At which order in the interaction does each density-matrix bound fail? H₃SiCHS, (8e, 8o)

The model geometry is Cs, with these bond lengths in Å: C–S 1.62; Si–C 1.89; C–H1 1.10; Si–H2 1.48; Si–H3, Si–H4 1.49. Angles: S–C–Si 124°, H2–Si–C 110°, H3–Si–C 109°, H1–C–Si 117°. Dihedrals: H3–Si–C–S 121°, H2–Si–C–S 0°, H1–C–Si–H2 180°. H is the Coulomb Hamiltonian of 8 electrons in the 8 active orbitals of a ¹A′ CASSCF/cc-pVDZ solution, with 16 inner orbitals (13 a′, 3 a″) kept full. The orbitals listed are the canonical Hartree–Fock orbitals of this H. This finite model is defined by its integrals in double precision, and its lower bounds say nothing about the continuum.

Orbitals (Cs labels; main atomic weights):
1 (a′): σ(C–S, Si–C); S 3p 31%, C 2s 30%, C 2p 21%
2 (a′): σ(C–S, Si–C, Si–H); C 2p 36%, H2 1s 17%, S 3p 16%
3 (a′): σ(Si–C, Si–H2); H2 1s 37%, Si 3p 34%
4 (a″): π(C–S); S 3p 59%, C 2p 39%
5 (a″): π*(C–S); C 2p 58%, S 3p 40%
6 (a′): σ*(C–S, Si–C, Si–H); Si 3s 21%, C 2s 20%, Si 3p 17%
7 (a′): σ*(C–S, Si–H2); S 3p 23%, H2 1s 19%, C 2p 17%
8 (a′): σ*(C–S, Si–C, Si–H); Si 3p 43%, C 2p 22%, non-valence 11%

The determinant Φ with occupations |22220000⟩ lies at −726.6196 hartree. E is H's lowest singlet eigenvalue, in millihartree (mEh) from there, and −E will be called the correlation energy. Now let F be Φ's Fock operator and H(λ) = F + λ(H − F), with integrals again in double precision. E(λ) is its lowest singlet eigenvalue minus ⟨Φ|H(λ)|Φ⟩. How do the lower bounds on E(λ)/λ² depend on λ?

Energy bounds are rounded outwards (lower ones down, upper ones up). The gaps and percentages that follow come from the printed numbers.

⟨H⟩ is linear in the one- and two-electron density matrices (the moments), so its minimum under conditions that every state obeys is a lower bound, here certified in interval arithmetic. The minimizing moments are called the optimum. With annihilators a, occupations n = a†a and their total N, ⟨B†B⟩ ≥ 0 for any linear combination B of monomials aa (D), a†a† (Q) or a†a (G). For aaa (T1) or a†aa (T2), the three-electron terms cancel in ⟨B†B + BB†⟩ ≥ 0. The moments are spin-invariant, and obey the sum rules ⟨X(N − 8)⟩ = ⟨XS_z⟩ = 0 for X = 1 or a†a.

The orbital energies are −744, −568, −516, −417, 124, 504, 549, 649 mEh. As λ → 0, E/λ² tends to the MP2 energy. In it, moving electrons i,j → a,b gives −c(x² + y² − xy)/Δ, with the repulsion integrals x = (i,a|j,b) and y = (i,b|j,a), the rise Δ in orbital energies, and c = 1, 2 or 4 orderings of the indices. The largest terms are:
4,4 → 5,5: (4,5|4,5) = 125, so −125²/1082 = −14.4
1,4 → 5,6: (1,5|4,6) = −14 and (1,6|4,5) = −64, so −4×(14² + 64² − 14×64)/1789 = −7.6
2,4 → 5,7: (2,5|4,7) = −5 and (2,7|4,5) = −47, so −4×(5² + 47² − 5×47)/1658 = −4.8
1,4 → 5,7: (1,5|4,7) = 8 and (1,7|4,5) = 50, so −4×(8² + 50² − 8×50)/1834 = −4.7
2,4 → 5,8: (2,5|4,8) = −5 and (2,8|4,5) = −47, so −4×(5² + 47² − 5×47)/1758 = −4.5
2,3 → 7,8: (2,7|3,8) = −41 and (2,8|3,7) = −39, so −4×(41² + 39² − 41×39)/2282 = −2.8
1,2 → 6,8: (1,6|2,8) = 46 and (1,8|2,6) = 17, so −4×(46² + 17² − 46×17)/2465 = −2.6
From unrounded integrals, all terms add up to −72.94 (uncertified).

Bounds on E/λ², from above by the numerically exact full-CI state Ψ, with each gap as a share of that correlation energy. Pauli caps each spin orbital at one electron, and – was not solved.
λ | weight of Φ | upper | D+Pauli | DQ | DG | DQG | DQG+T1 | DQG+T1+T2
1/32 | 0.99996 | −73.307 | −64287 (87596%) | −340 (364%) | −78.73 (7.4%) | −75.78 (3.4%) | −73.823 (0.70%) | –
1/16 | 0.99983 | −73.683 | −32721 (44308%) | −337 (357%) | −79.17 (7.4%) | −76.19 (3.4%) | −74.200 (0.70%) | –
1/8 | 0.9993 | −74.4608 | −16911 (22611%) | −331 (345%) | −80.10 (7.6%) | −77.07 (3.5%) | −74.988 (0.71%) | −74.4618 (0.0013%)
1/4 | 0.9971 | −76.1359 | −8955 (11662%) | −325 (327%) | −82.12 (7.9%) | −78.99 (3.7%) | −76.710 (0.75%) | −76.1414 (0.0072%)
1/2 | 0.9868 | −80.0617 | −4894 (6013%) | −341 (326%) | −86.98 (8.6%) | −83.62 (4.4%) | −80.852 (0.99%) | −80.0978 (0.045%)
1 | 0.926 | −91.556 | −2772 (2928%) | −581 (535%) | −101.52 (11%) | −97.76 (6.8%) | −93.417 (2.0%) | −91.817 (0.29%)
2 | 0.233 | −160.763 | −1677 (943%) | −1308 (714%) | −181.8 (13%) | −173.09 (7.7%) | −165.80 (3.1%) | −162.013 (0.78%)
−1/2 | 0.9907 | −68.0650 | −6394 (9294%) | −427 (527%) | −72.90 (7.1%) | −70.38 (3.4%) | −68.859 (1.2%) | −68.0795 (0.021%)
−1 | 0.966 | −64.5888 | −3744 (5697%) | −989 (1431%) | −69.67 (7.9%) | −67.50 (4.5%) | −66.124 (2.4%) | −64.6662 (0.12%)
seconds at λ = 1 | – | – | 0.1 | 0.1 | 0.2 | 0.2 | 0.5 | 4.0

If a gap in E goes as λᵖ, then doubling λ multiplies the gap in E/λ² by 2ᵖ⁻².
conditions | λ | p
D+Pauli | 1/32 to 1/16 | 2 + log₂(32647.317/64213.693) = 1.0
DQ | 1/32 to 1/16 | 2 + log₂(263.317/266.693) = 2.0
DG | 1/32 to 1/16 | 2 + log₂(5.487/5.423) = 2.0
DQG | 1/32 to 1/16 | 2 + log₂(2.507/2.473) = 2.0
DQG+T1 | 1/32 to 1/16 | 2 + log₂(0.517/0.516) = 2.0
DQG+T1+T2 | 1/4 to 1/2 | 2 + log₂(0.0361/0.0055) = 4.7
To judge by these couplings: D+Pauli fails already at first order; DQ, DG, DQG and DQG+T1 get the second-order (MP2) term wrong; DQG+T1+T2 has an error that falls much faster than λ².

An eigenvalue is the least value of a condition's mean square over B with coefficients of norm 1. These are uncertified, like the moments below (– if above −10⁻⁵).
λ | 1/8 | 1/4 | 1/2 | 1 | 2 | −1/2 | −1
G at the DQ optimum | −0.019 | −0.069 | −0.28 | −3.0 | −3.0 | −0.36 | −3.0
T1 at the DQG optimum | −0.00006 | −0.00028 | −0.0014 | −0.0059 | −0.060 | −0.00057 | −0.0020
T2 at the DQG optimum | −0.00009 | −0.00039 | −0.0020 | −0.010 | −0.089 | −0.0011 | −0.0042

At λ = 1/4, the DQ optimum violates G, for example on orbitals 2 [σ(C–S, Si–C, Si–H)] and 3 [σ(Si–C, Si–H2)]. Take B₁ = a†₂↑a₃↓ and B₂ = a†₃↑a₂↓.
rounded mean of | Ψ | DQ
B₁†B₁ = (1−n₂↑)n₃↓ = n₃↓ − n₂↑n₃↓ | 0.0004 | 0.0001
B₂†B₂ = n₂↓(1−n₃↑) = n₂↓ − n₂↓n₃↑ | 0.0003 | 0.0000
B₁†B₂ = a†₃↓a₂↑a†₃↑a₂↓ = −a†₃↑a†₃↓a₂↓a₂↑ | −0.0001 | −0.0018
In the last column B₂ has a mean square of about zero, which by Cauchy–Schwarz leaves no room for such a cross term. For B = B₁ + B₂, ⟨B†B⟩ = 0.0001 + 0.0000 − 2×0.0018 = −0.0035, against 0.0005 in Ψ.

At λ = 1/4, the DQG optimum violates T1, for example on orbitals 1 [σ(C–S, Si–C)], 4 [π(C–S)] and 5 [π*(C–S)]. Take B₁ = a₄↑a₁↓a₁↑ and B₂ = a₅↓a₅↑a₄↑ (braces are anticommutators).
rounded mean of | Ψ | DQG
{B₁†, B₁} = n₁↑n₁↓n₄↑ + (1−n₁↑)(1−n₁↓)(1−n₄↑) = 1 − n₁↑ − n₁↓ − n₄↑ + n₁↑n₁↓ + n₁↑n₄↑ + n₁↓n₄↑ | 0.99785 | 0.99809
{B₂†, B₂} = n₄↑n₅↑n₅↓ + (1−n₄↑)(1−n₅↑)(1−n₅↓) | 0.00006 | 0.00009
{B₁†, B₂} = [n₄↑ + (1−n₄↑)]a†₁↑a†₁↓a₅↓a₅↑ = a†₁↑a†₁↓a₅↓a₅↑ | −0.00579 | −0.01155
In the last column the cross term's size exceeds the Cauchy–Schwarz limit √(0.99809×0.00009) = 0.00948. For B = B₁ + 65B₂, ⟨B†B + BB†⟩ = 0.99809 + 4225×0.00009 − 130×0.01155 = −0.12316, against 0.49865 in Ψ.

At λ = 1/4, the DQG optimum violates T2, for example on orbitals 4 [π(C–S)], 5 [π*(C–S)] and 6 [σ*(C–S, Si–C, Si–H)]. For B = a†₆↓a₅↑a₄↑, {B†, B} = n₄↑n₅↑(1−n₆↓) + (1−n₄↑)(1−n₅↑)n₆↓ = n₆↓ + n₄↑n₅↑ − n₄↑n₆↓ − n₅↑n₆↓ has the mean 0.00006 in Ψ, but −0.00005 in that optimum.

At λ = 2, the DQ optimum violates G, for example on orbitals 2 [σ(C–S, Si–C, Si–H)], 6 [σ*(C–S, Si–C, Si–H)] and 7 [σ*(C–S, Si–H2)]. Take B₁ = a†₂↑a₇↑ and B₂ = a†₆↑a₇↑.
rounded mean of | Ψ | DQ
B₁†B₁ = (1−n₂↑)n₇↑ = n₇↑ − n₂↑n₇↑ | 0.053 | −0.054
B₂†B₂ = (1−n₆↑)n₇↑ = n₇↑ − n₆↑n₇↑ | 0.115 | −0.116
B₁†B₂ = −n₇↑a†₆↑a₂↑ | 0.001 | 0.584
The last column's −0.116 for B₂ is already impossible, and the cross term makes it worse. For B = B₁ − B₂, ⟨B†B⟩ = −0.054 − 0.116 − 2×0.584 = −1.338, against 0.166 in Ψ.

At λ = −1, the DG optimum violates Q, for example on orbitals 4 [π(C–S)] and 5 [π*(C–S)]. Take B₁ = a†₅↑a†₅↓ and B₂ = a†₄↑a†₄↓.
rounded mean of | Ψ | DG
B₁†B₁ = (1−n₅↑)(1−n₅↓) = 1 − n₅↑ − n₅↓ + n₅↑n₅↓ | 0.9755 | 0.9753
B₂†B₂ = (1−n₄↑)(1−n₄↓) = 1 − n₄↑ − n₄↓ + n₄↑n₄↓ | 0.0090 | 0.0092
B₁†B₂ = a₅↓a₅↑a†₄↑a†₄↓ = a†₄↑a†₄↓a₅↓a₅↑ | 0.0922 | 0.0999
In the last column the cross term's size exceeds the Cauchy–Schwarz limit √(0.9753×0.0092) = 0.0947. For B = B₁ − 9B₂, ⟨B†B⟩ = 0.9753 + 81×0.0092 − 18×0.0999 = −0.0777, against 0.0449 in Ψ.

The DQ gap is 49 times the DG gap with repulsion (λ = 1), and 182 times it with attraction (λ = −1).